A spin-1 Coulomb problem with Rashba coupling, in a Zeeman field

In effective atomic units, H = ½p² + 0.2(S_xp_y − S_yp_x) − ½S_z − 1/r, with spin-1 matrices S. Enclose E, the lowest level with J_z = L_z + S_z = 0 and even parity in z, in the 3D continuum.

Bounds are rounded outwards (lower ones down, upper ones up), and each ε up to which W ≥ 0 is proved is rounded down. Gaps and percentages come from the printed numbers.

Without the attraction, H₀ has the lowest band ½p² − √((0.2p_y)² + (0.2p_x)² + 0.5²). At its minimum the spin lies along the field, and the energy is E₀ = −0.5.

Absorbing the coupling into a matrix gauge field costs at most (0.04 + 0.04)/2, so the diamagnetic inequality gives E ≥ −0.5 − 0.04 − 0.5 = −1.04. Giving 0.46p² to the attraction puts its lowest level in this sector, n = 1, at −0.5/0.92. Then the band of H₀ − 0.46p² starts at −0.5. Together, E ≥ −1.0435. From above, the trial function e^(−λr) with nℓ, m, spin = 1s, 0, 0 has ⟨H⟩ = 0.5λ² − λ, and λ = 1 gives E ≤ −0.5.

To prove E ≥ ε, show that H − ε has no negative eigenvalue. For a share t of the kinetic energy, write H − ε = [t(p² + λ²)/2 − 1/r] + W. The bracket is diagonal in the Sturmians, which are Coulomb functions with the common exponent λ and ⟨1/r⟩ = 1. Its entries are tλn − 1, with n = radial nodes + ℓ + 1, so only the first few are negative. If W ≥ 0, then W ≥ WP(PWP)⁻¹PW for any projector P (Aronszajn), and with P on a few Sturmians that leaves a finite matrix. For one function φ, with w = ⟨s, Wφ⟩ on each Sturmian s, the determinant changes sign, so that one negative eigenvalue is lifted, if ⟨φ, Wφ⟩ + Σw²/(tλn − 1) < 0. Sturmians left out of a table have w = 0.

Take t = 0.94, λ = 0.7 and ε = −0.76. Then the band of H₀ − 0.47p² starts at −0.2²/0.12 − 0.06·0.5²/0.08 = −25/48. That is at least ε + tλ²/2 = −0.5297, so W ≥ 0. For the single Sturmian φ with nℓ, m, spin = 1s, 0, 0, which S_z annihilates,
  Wφ = [0.042/r + 0.515 + 0.2(S_xp_y − S_yp_x)]φ.
The table has each operator's element between s and φ at λ = 1. By scaling, w is their sum with the weights 0.515/0.7 ≈ 0.73571 and 0.2, plus 0.042 for s = φ.
s (nℓ, m, spin) | overlap | S_xp_y − S_yp_x | w | tλn − 1 | w²/(tλn − 1)
1s, 0, 0 | 1 | 0 | 0.77771 | −0.342 | −1.7685
2s, 0, 0 | −√2/2 | 0 | −0.52023 | 0.316 | 0.85645
2p, 1, −1 | 0 | −√2/2 | −0.14142 | 0.316 | 0.063290
2p, −1, +1 | 0 | −√2/2 | −0.14142 | 0.316 | 0.063290
The last column and ⟨φ, Wφ⟩ = 0.77771 add up to −0.0078 < 0. That lifts the bracket's only negative entry, so E ≥ −0.76.

Now P takes all Sturmians with n ≤ N. The upper bound is Rayleigh–Ritz's in the same shells, with its own λ, and both are checked in interval arithmetic.
N | functions | λ | t | lower | upper | gap/binding | seconds, given λ
1 | 1 | 0.75 | 0.87 | −0.745 | −0.50 | 1.6 | 0.009
2 | 4 | 0.6 | 0.92 | −0.666 | −0.6497 | 0.11 | 0.009
3 | 8 | 0.8 | 0.48 | −0.6555 | −0.65301 | 0.016 | 0.009
5 | 21 | 0.8 | 0.48 | −0.6539982 | −0.6539863 | 7.7e-5 | 0.01
7 | 40 | 0.8 | 0.48 | −0.653992304 | −0.653992240 | 4.2e-7 | 0.01
The binding energy obeys 0.153992240 ≤ E₀ − E ≤ 0.153992304, and relative gaps use its lower end. The earlier lower bounds fall short of the best upper one by 251% (diamagnetic inequality), 253% (shared kinetic energy) and 69% (one-function projection).

Perturbation theory from −1/2 adds −0.04 (ℓ = 1) at second order. Its total, −0.540, is above the best upper bound by 74% of the binding energy.

Keeping only the lowest angular momenta, at N = 5 and the same λ, with t searched afresh:
max ℓ | its weight in ψ at N = 7 (uncertified) | lower | upper
0 | 0.1892 | −0.725 | −0.49
1 | 0.8087 | −0.666 | −0.6527
2 | 0.0019 | −0.654087 | −0.653954
3 | 1.3e-4 | −0.6539998 | −0.6539859

At N = 5 and λ = 0.8, a small t leaves more Sturmians with tλn < 1, and a large t makes W ≥ 0 fail sooner:
t | 1/(tλ) | W ≥ 0 is proved up to ε = | lower
0.05 | 25.0 | −0.5160 | none found
0.1 | 12.5 | −0.5320 | none found
0.3 | 4.17 | −0.5960 | −0.654025
0.48 | 2.60 | −0.6536 | −0.6539982
0.73 | 1.71 | −0.7336 | −0.7337

The best Ritz function's moments (uncertified), with the first trial's in brackets, are ⟨1/r⟩ ≈ 0.441 (1.00), ⟨r⟩ ≈ 3.61 (1.50), ⟨S_xp_y − S_yp_x⟩ ≈ −0.306 (0) and ⟨S_z⟩ ≈ 0.806 (0).

Other levels, bounded the same way:
sector | level | lower | upper | level − E ≥ | ≤
J_z = 1, even in z | 1 | −1.01054 | −1.01052 | −0.35655 | −0.35652
J_z = 2, even in z | 1 | −0.63160 | −0.63159 | 0.02239 | 0.02241
J_z = −1, even in z | 1 | −0.56031 | −0.56030 | 0.09368 | 0.09370

Varying the Zeeman field:
Zeeman field | E₀ | binding at least | at most
0 | −0.02 | 0.51856 | 0.51859
0.25 | −0.25 | 0.29971 | 0.29972
0.5 | −0.5 | 0.15399 | 0.15400
1 | −1 | 0.13106 | 0.13107
2 | −2 | 0.12737 | 0.12738